Closing an energy window from both sides: 11 electrons in 8 orbitals of MnH₆²⁻ with its Mn–H2, Mn–H3, Mn–H4, Mn–H5, Mn–H6 and Mn–H7 bonds stretched to 2.70 Å

MnH₆²⁻, octahedral at the metal, with its Mn–H2, Mn–H3, Mn–H4, Mn–H5, Mn–H6 and Mn–H7 bonds stretched from 1.67 to 2.70 Å. We keep 11 electrons in 8 atom-centred combinations of ROHF/def2-SVP orbitals of the doublet, and freeze the other 22. They are 1 = s(H2), 2 = s(H3), 3 = s(H4), 4 = s(H5), 5 = s(H6), 6 = s(H7), 7 = d(Mn), 8 = s(Mn).

H = Σ h_pq E_pq + ½ Σ (pq|rs)(E_pq E_rs − δ_qr E_ps), where E_pq = a_p†a_q + b_p†b_q, and a and b annihilate up and down electrons. Our bounds are for this finite model, defined by these rounded integrals, with h_pq = h_qp, (pq|rs) = (qp|rs) = (rs|pq) and all others zero. Repulsion integrals under 3 were replaced by their mean field. All energies are in millihartree.
h11 = −1747, h22 = −1747, h33 = −1753, h44 = −1753, h55 = −1753, h66 = −1753, h77 = −2454, h88 = −1980, h12 = 3, h13 = 5, h14 = 5, h15 = 5, h16 = 5, h18 = −31, h23 = 5, h24 = 5, h25 = 5, h26 = 5, h28 = −31, h34 = 8, h35 = 10, h36 = 10, h38 = −27, h45 = 10, h46 = 10, h48 = −27, h56 = 8, h58 = −27, h68 = −27
(11|11) = 551, (11|22) = 119, (11|33) = 143, (11|44) = 143, (11|55) = 143, (11|66) = 143, (11|77) = 210, (11|88) = 196, (22|22) = 551, (22|33) = 143, (22|44) = 143, (22|55) = 143, (22|66) = 143, (22|77) = 210, (22|88) = 196, (33|33) = 519, (33|44) = 113, (33|55) = 146, (33|66) = 146, (33|77) = 206, (33|88) = 195, (44|44) = 519, (44|55) = 146, (44|66) = 146, (44|77) = 206, (44|88) = 195, (55|55) = 519, (55|66) = 113, (55|77) = 206, (55|88) = 195, (66|66) = 519, (66|77) = 206, (66|88) = 195, (77|77) = 876, (77|88) = 362, (88|88) = 282
(12|12) = 4, (18|18) = 7, (28|28) = 7, (38|38) = 7, (48|48) = 7, (58|58) = 7, (68|68) = 7, (78|78) = 7
(11|12) = 18, (11|18) = 6, (11|28) = −18, (22|12) = 18, (22|18) = −18, (22|28) = 6, (33|34) = 10, (33|35) = 6, (33|36) = 7, (33|38) = 14, (33|48) = −16, (33|58) = −5, (33|68) = −5, (44|34) = 10, (44|38) = −16, (44|45) = 7, (44|46) = 6, (44|48) = 14, (44|58) = −5, (44|68) = −5, (55|35) = 6, (55|38) = −5, (55|45) = 7, (55|48) = −5, (55|56) = 10, (55|58) = 14, (55|68) = −16, (66|36) = 7, (66|38) = −5, (66|46) = 6, (66|48) = −5, (66|56) = 10, (66|58) = −16, (66|68) = 14, (77|13) = −3, (77|14) = −3, (77|15) = −3, (77|16) = −3, (77|18) = −9, (77|23) = −3, (77|24) = −3, (77|25) = −3, (77|26) = −3, (77|28) = −9, (77|35) = −3, (77|36) = −3, (77|38) = −9, (77|45) = −3, (77|46) = −3, (77|48) = −9, (77|58) = −9, (77|68) = −9, (88|12) = −3, (88|18) = −4, (88|28) = −4, (88|34) = −3, (88|38) = −3, (88|48) = −3, (88|56) = −3, (88|58) = −3, (88|68) = −3
(18|28) = −4, (38|48) = −4, (58|68) = −4

We want a narrow window on the energy E of the lowest doublet. Is the lower bound or the trial state more at fault? The variational 2-RDM (two-electron reduced density matrix) lower bound, or bootstrap, is a semidefinite program. Its unknowns are the one- and two-body moments (expectation values), and it minimizes ⟨H⟩ under conditions that the true state meets. The moments that it finds, the minimizer, need not be those of any state. They can be taken real, and averaged over spin rotations and the changes of orbitals' signs that leave H unchanged. For an open shell, averaging over rotations makes the program smaller but the bound weaker. We start with the sum rules ⟨N⟩ = 11, ⟨E_pq N⟩ = 11⟨E_pq⟩ and ⟨S²⟩ = ¾, and with ⟨O†O⟩ ≥ 0 for every O that removes two electrons (the P condition), adds two (Q) or moves one (G). At each step we try further conditions, going on to larger ones, up to a limit, if none gains much. We shortlist them by their results, and from that list keep the cheapest that gains at least three quarters as much as the best. We then try some larger trial states, and take the smallest that would gain more than that condition did. As if full CI were out of reach, we allow at most 856 coefficients.

For orbital 1, say, α1 = a1†a1, β1 = b1†b1, α1′ = 1 − α1, n1 = E11, m1 = 2 − n1, q1 = n1 − 1, S1 is its spin, and s1 projects on single occupation. A configuration lists the number of electrons in each orbital. The upper bound comes from a cheap configuration-interaction (CI) trial state, here CI with a fixed number of electrons in each group of orbitals (2 in {1,7}, 3 in {2,6}, 3 in {3,8}, 3 in {4,5}), at −10211.865. Its main configurations, with their weights rounded down, are 11221211 37.4%, 11212211 34.0%, 11112212 15.2%, 11121212 13.1%, 12221111 0.06%, 12212111 0.03%. We pair the orbitals whose charges are most anticorrelated in the minimizer, and later add configurations in order of their gains in perturbation theory. Numbers are computed in floating point unless they are called proved. Proved bounds are rounded outwards. Unproved energies and gains can be off by 1 in their last digit, as we round them so that they add up. Working uses the printed numbers, an expectation value given without working uses the unrounded moments, and a 0 may be a small number rounded.

Step 1. P, Q and G give −10514.248, which leaves a gap of 302.383. We show a few of the moments, rounded, in units of 10⁻⁴. We mostly pick ones that differ a lot from the trial state's, or that a test below depends on.
moment | meaning | trial state | minimizer
q1q7 | excess electrons in s(H2) times excess electrons in d(Mn) | 0 | −28
q7q8 | excess electrons in d(Mn) times excess electrons in s(Mn) | 0 | −21
S1·S2 | spin correlation of s(H2) and s(H3) | 2497 | −4908
S1·S7 | spin correlation of s(H2) and d(Mn) | −5000 | −160
E84 | an electron from s(H5) to s(Mn) | 0 | 4241
E87² | a pair from d(Mn) to s(Mn) | 0 | −42
E21q7 | an electron from s(H2) to s(H3), times excess electrons in d(Mn) | 0 | 368
Against the trial state, the minimizer changes the terms of H that move no electrons by +25.98. Among the others, it saves most on moving an electron from s(H5) to s(Mn) (−61.31), then an electron from s(H6) to s(Mn) (−61.31), then an electron from s(H7) to s(Mn) (−61.31).

Erdahl's T1 condition is ⟨O†O + OO†⟩ ≥ 0 for any sum O of products of three annihilators. The three-body terms cancel. T2 is like T1, but for products of a creator followed by two annihilators. The negative eigenvalues of the whole T1 matrix, over spin orbitals, add up to −2123 in those units, with most weight on products of the orbitals 177 (9%), 277 (9%), 112 (9%) and 122 (9%). Those of T2 add up to −11514, led by 1†22 (3%), 2†11 (3%), 1†27 (2%) and 2†17 (2%).

To find the numbered tests, we scan thousands of simple inequalities at the minimizer, and pick a few that it breaks, favouring short ones with a large estimated gain.

(1) This tests the amplitude for moving an electron from s(H2) to s(H3) with the T1 operators u = a1a7b7 and v = a2a7b7, writing (u,v) for ⟨u†v + vu†⟩.
(u,u) = ⟨α1α7β7 + α1′α7′β7′⟩ = ⟨½ − ½ s7 + ½ q1q7⟩ = 5000 − ½(9971) + ½(−28) = 0.5
(v,v) = ⟨α2α7β7 + α2′α7′β7′⟩ = ⟨½ − ½ s7 + ½ q2q7⟩ = 5000 − ½(9971) + ½(−28) = 0.5
(u,v) = ⟨−a2†a1 + a2†a1α7 + a2†a1β7⟩ = ⟨½ E21q7⟩ = ½(368) = 184
For O = u − v, (O,O) = 0.5 + 0.5 − 2(184) = −367, which is impossible. The trial state gives 0.

(2) An orbital that is empty or doubly occupied acts as a spin ½ (Anderson's pseudospin), which adding a pair flips. W = ¼[(n7 − 1)(n8 − 1) − (E78² + E87²)] is a product of the pseudospins of d(Mn) and s(Mn). It is ¼ or −¾ if neither is singly occupied, and otherwise 0. So W ≤ ¼(1 − s7).
⟨¼(1 − s7) − W⟩ = ⟨¼ − ¼ s7 − ¼ q7q8 + ½ E87²⟩ = 2500 − ¼(9971) − ¼(−21) + ½(−42) = −8.5, which is impossible. The trial state gives 0.

T2′ extends T2 by letting each of its two squares add its own single annihilators, on any of the same orbitals, to O. Braces limit O to some orbitals. Three sets in braces give the orbitals for each of O's three factors. We can ask that a few orbitals have a positive reduced density matrix, with only the electron numbers and spins that the other orbitals can complete. Its higher moments are new unknowns, shared with any other condition on those orbitals.
A condition's cost is its number of Lagrange multipliers: one for an equation or inequality, and r(r + 1)/2 for each spin block with r rows, which makes 6304 for P, Q and G. Its least eigenvalue is that of its matrix at the current minimizer, in the moments' units, with a row for each distinct product of operators. Its gain is the rise in the bound when we add it and solve again. A density matrix has a row for each allowed state. Higher moments are chosen to make the least eigenvalue as large as possible, even where kept conditions share them.
To search for good orbitals for a type of condition, we estimate the gains of many choices, solve with up to three of the most promising, and list the best. Other candidates may just take the orbitals of a numbered test. In all we solve with 9 conditions, and list 7.
condition | cost | least eigenvalue | gain
(1) alone | 1 | – | 0.715
density matrix of {7,8} | 15 | −4.3 | 0.016
T1 on {1,2,7} | 37 | −185 | 0.725
T1 on {1,2}{1,2,7}{2,7,8} | 146 | −187 | 1.446
density matrices of {1,2,3}, {1,2,7} and {1,2,8} | 312 | −35 | 2.539
T2′ on {1,2}†{1,2,7}{1,2,7} | 321 | −380 | 1.342
T1 on {1,2,3,4,8} | 875 | −177 | 1.316
We keep the density matrices of {1,2,3}, {1,2,7} and {1,2,8}, and the gap falls to 299.844.

We can also lower the upper bound. The trial state has 72 coefficients, one for each spin-adapted configuration, and we try some with more.
trial state | coefficients | fall in energy
CI with at most one singly occupied orbital | 168 | −406.222
CISD (up to two electrons moved from 11221211) | 540 | 291.654
multireference CISD (up to two electrons moved from 11221211 or 11212211) | 684 | 294.993
CI with at most three singly occupied orbitals | 728 | 53.370
We move to CISD (up to two electrons moved from 11221211), at −10503.519, and the gap falls to 8.190.

Step 2.
moment | meaning | trial state | minimizer
q7q8 | excess electrons in d(Mn) times excess electrons in s(Mn) | 0 | −18
S1·S2 | spin correlation of s(H2) and s(H3) | −6156 | −5097
S7·S8 | spin correlation of d(Mn) and s(Mn) | 92 | 495
E81 | an electron from s(H2) to s(Mn) | 2531 | 3157
E87² | a pair from d(Mn) to s(Mn) | 0 | −11

The negative eigenvalues of T1 add up to −388, led by 117 (8%), 227 (8%), 127 (5%) and 778 (5%). Those of T2 add up to −6069, led by 8†78 (3%), 8†18 (2%), 8†28 (2%) and 4†37 (1%).

(3) This tests a diagonal element of T1 on d(Mn) and s(Mn), with u = a7b7a8.
(u,u) = ⟨α7β7α8 + α7′β7′α8′⟩ = ⟨½ − ½ s7 + ½ q7q8⟩ = 5000 − ½(9996) + ½(−18) = −7, which is impossible. The trial state gives 0.

(4) W = ¼[(n7 − 1)(n8 − 1) + (E78² + E87²)] is a product of the pseudospins of d(Mn) and s(Mn). It is ¼ or −¾ if neither is singly occupied, and otherwise 0. So W ≥ −¾(1 − s7).
⟨¾(1 − s7) + W⟩ = ⟨¾ − ¾ s7 + ¼ q7q8 + ½ E87²⟩ = 7500 − ¾(9996) + ¼(−18) + ½(−11) = −7, which is impossible. The trial state gives 0.

Doublet or quartet limits O to that spin.
We solve with 22 conditions, and list 9. From a long list like this one we also drop some at random, but never the best of all.
condition | cost | least eigenvalue | gain
T1 on {7,8} | 3 | −7.2 | 0.041
density matrix of {7,8} | 15 | −1.8 | 0.044
(4) for every choice of orbitals | 56 | – | 0.006
T1 on {1,2}{1,2,7}{2,7,8} | 146 | 2.8 | 0.000
quartet T1 on {1,2,3,4,5,6,7} | 630 | 270 | 0.000
density matrices of {1,3,4,6} and {3,4,5,6} | 1694 | −0.56 | 0.427
T2′ on {3,4,5,6} | 2928 | −24 | 0.317
T2 on {3,4,5,6}†{3,4,5,6}{2,3,4,5,6} | 5476 | −20 | 0.290
T1 on {1,2,3,4,5,6,8} | 6958 | −39 | 0.491
We keep the density matrices of {1,3,4,6} and {3,4,5,6}, and the gap falls to 7.763.

trial state | coefficients | fall in energy
the same CI with 22212110, 22122110 and 22112210 added | 546 | 2.017
the same CI with 22212110, 22122110, 22112210, 20212112, 02212112, 20122112, 02122112, 20112212 and 02112212 added | 558 | 4.547
multireference CISD (up to two electrons moved from 11222210, 11221211 or 11222111) | 702 | 4.231
CISDT (up to three electrons moved from 11222210) | 788 | 5.557
We move to the same CI with 22212110, 22122110 and 22112210 added, at −10505.536, and the gap falls to 5.746.

Step 3.
moment | meaning | trial state | minimizer
q7q8 | excess electrons in d(Mn) times excess electrons in s(Mn) | 0 | −15
S1·S2 | spin correlation of s(H2) and s(H3) | −5950 | −5202
S7·S8 | spin correlation of d(Mn) and s(Mn) | 92 | 450
E81 | an electron from s(H2) to s(Mn) | 2799 | 3152
E85q7 | an electron from s(H6) to s(Mn), times excess electrons in d(Mn) | 0 | 4
Against the trial state, the minimizer changes the terms of H that move no electrons by +3.43. Among the others, it saves most on moving an electron from s(H2) to s(Mn) (−5.21), then an electron from s(H3) to s(Mn) (−5.20), then an electron from s(H2) to s(H3) (−3.31).

The negative eigenvalues of T1 add up to −505, led by 117 (12%), 227 (12%), 127 (8%) and 122 (5%). Those of T2 add up to −5081, led by 8†78 (3%), 8†18 (2%), 8†28 (2%) and 6†67 (1%).

(5) This tests the amplitude for moving an electron from s(H6) to s(Mn) with the T1 operators u = a7b7a8 and v = a5a7b7.
(u,u) = ⟨α7β7α8 + α7′β7′α8′⟩ = ⟨½ − ½ s7 + ½ q7q8⟩ = 5000 − ½(9998) + ½(−15) = −6.5, which is already impossible
(v,v) = ⟨α5α7β7 + α5′α7′β7′⟩ = ⟨½ + ½ q7 − ½ s7 − ½ m5q7⟩ = 5000 + ½(1) − ½(9998) − ½(−2) = 2.5
(u,v) = ⟨−a8†a5 + a8†a5α7 + a8†a5β7⟩ = ⟨½ E85q7⟩ = ½(4) = 2
For O = 3u − v, (O,O) = 9(−6.5) + 2.5 − 6(2) = −68, which is impossible. The trial state gives 0.

We solve with 8 conditions, and list 7.
condition | cost | least eigenvalue | gain
T1 on {7}{7}{5,8} | 3 | −7.0 | 0.044
density matrix of {5,7,8} | 104 | −0.47 | 0.045
quartet T1 | 1596 | 8.2 | 0.000
T1 on {1,2,3,4,6,8} | 2695 | −23 | 0.041
T1 on {1,2,3,4,5,6,8} | 6958 | −37 | 0.361
T1 on {1,2,5,8}{1,2,4,7,8}{1,2,3,5,6,7} | 9051 | −99 | 0.180
T2 on {3,4,5,6,8}†{1,2,8}{1,2,4,5,6} | 10345 | −14 | 0.058
We keep T1 on {1,2,3,4,5,6,8}, and the gap falls to 5.385.

trial state | coefficients | fall in energy
the same CI with 20212112, 02212112, 20122112 and 02122112 added | 554 | 1.635
the same CI with 20212112, 02212112, 20122112, 02122112, 20112212, 02112212, 22222010 and 22202210 added | 560 | 2.669
multireference CISD (up to two electrons moved from 11222210 or 11221211) | 576 | 0.182
multireference CISD (up to two electrons moved from 11222210, 11221211 or 11222111) | 702 | 2.214
We move to the same CI with 20212112, 02212112, 20122112 and 02122112 added, at −10507.171, and the gap falls to 3.750.

Step 4.
moment | meaning | trial state | minimizer
q7q8 | excess electrons in d(Mn) times excess electrons in s(Mn) | 0 | −18
S2·S7 | spin correlation of s(H3) and d(Mn) | −9 | −203
S7·S8 | spin correlation of d(Mn) and s(Mn) | 91 | 385
E81 | an electron from s(H2) to s(Mn) | 2930 | 3153
E83q7 | an electron from s(H4) to s(Mn), times excess electrons in d(Mn) | 0 | 9

The negative eigenvalues of T1 add up to −261, led by 117 (13%), 227 (13%), 127 (9%) and 778 (7%). Those of T2 add up to −3934, led by 8†78 (3%), 8†18 (2%), 8†28 (2%) and 4†37 (2%).

(6) This tests the amplitude for moving an electron from s(H4) to s(Mn) with the T1 operators u = a7b7a8 and v = a3a7b7.
(u,u) = ⟨α7β7α8 + α7′β7′α8′⟩ = ⟨½ − ½ s7 + ½ q7q8⟩ = 5000 − ½(9997) + ½(−18) = −7.5, which is already impossible
(v,v) = ⟨α3α7β7 + α3′α7′β7′⟩ = ⟨½ + ½ q7 − ½ s7 − ½ m3q7⟩ = 5000 + ½(3) − ½(9997) − ½(−4) = 5
(u,v) = ⟨−a8†a3 + a8†a3α7 + a8†a3β7⟩ = ⟨½ E83q7⟩ = ½(9) = 4.5
For O = 4u − v, (O,O) = 16(−7.5) + 5 − 8(4.5) = −151, which is impossible. The trial state gives 0.

We solve with 10 conditions, and list 9.
condition | cost | least eigenvalue | gain
(6) with any coefficients | 3 | −9.2 | 0.080
density matrix of {3,7,8} | 104 | −0.61 | 0.082
density matrices of {3,4,7}, {3,5,7}, {4,6,7} and {5,6,7} | 416 | −7.8 | 0.043
quartet T1 | 1596 | 14 | 0.000
T1 on {2,3,4,5,6,7,8} | 6958 | −17 | 0.088
T1 on {1,2,5,8}{1,2,4,7,8}{1,2,3,5,6,7} | 9051 | −53 | 0.090
T2′ on {1,2,3,4,6,8}†{1,2,3,6,8}{1,2,3,6,8} | 15033 | −4.0 | 0.049
all of T1 | 15792 | −53 | 0.111
quartet T2 | 25200 | −78 | 0.808
We keep quartet T2, and the gap falls to 2.942.

trial state | coefficients | fall in energy
the same CI with 20112212, 02112212, 20222012 and 02222012 added | 560 | 1.042
the same CI with 20112212, 02112212, 20222012, 02222012, 22222010, 22202210, 22022210, 20202212 and 02202212 added | 565 | 1.400
multireference CISD (up to two electrons moved from 11222210, 11221211 or 11222111) | 702 | 0.579
CISDT (up to three electrons moved from 11222210) | 788 | 1.905
We move to the same CI with 20112212, 02112212, 20222012 and 02222012 added, at −10508.213, and the gap falls to 1.900.

We stop here, at our limit of four steps.

These four additions cost 34164. Leaving out each addition in turn would lose 0.601, 0.197, 0.150 and 0.808. For comparison, with the last trial state, P, Q and G would leave 3.591 with all of T1 at a cost of 15792, or 0.928 with all of T2′ at a cost of 164856.

For the member of the multiplet with Sz = S, which S₊ annihilates, instead of the average over rotations, P, Q and G alone would cost 18200 and leave an energy gap of 3.789.

For the conditions that we kept, the Lagrange multipliers write H as a constant plus terms with nonnegative expectation values (a sum-of-squares certificate, too long to print). Rounding them and the trial state, checking in exact arithmetic and rounding the result outwards proves −10510.114 ≤ E ≤ −10508.213.
Evaluating the certificate in the trial state shows where the remaining gap is, rounded so as to add up: 0.106 in P, 0.446 in Q, 0.518 in G, 0.107 in the density matrices of {1,2,3}, {1,2,7} and {1,2,8}, 0.082 in the density matrices of {1,3,4,6} and {3,4,5,6}, 0.477 in T1 on {1,2,3,4,5,6,8} and 0.164 in quartet T2. Full CI, which is affordable here, gives −10509.125, so 0.912 of the gap is the trial state's own error.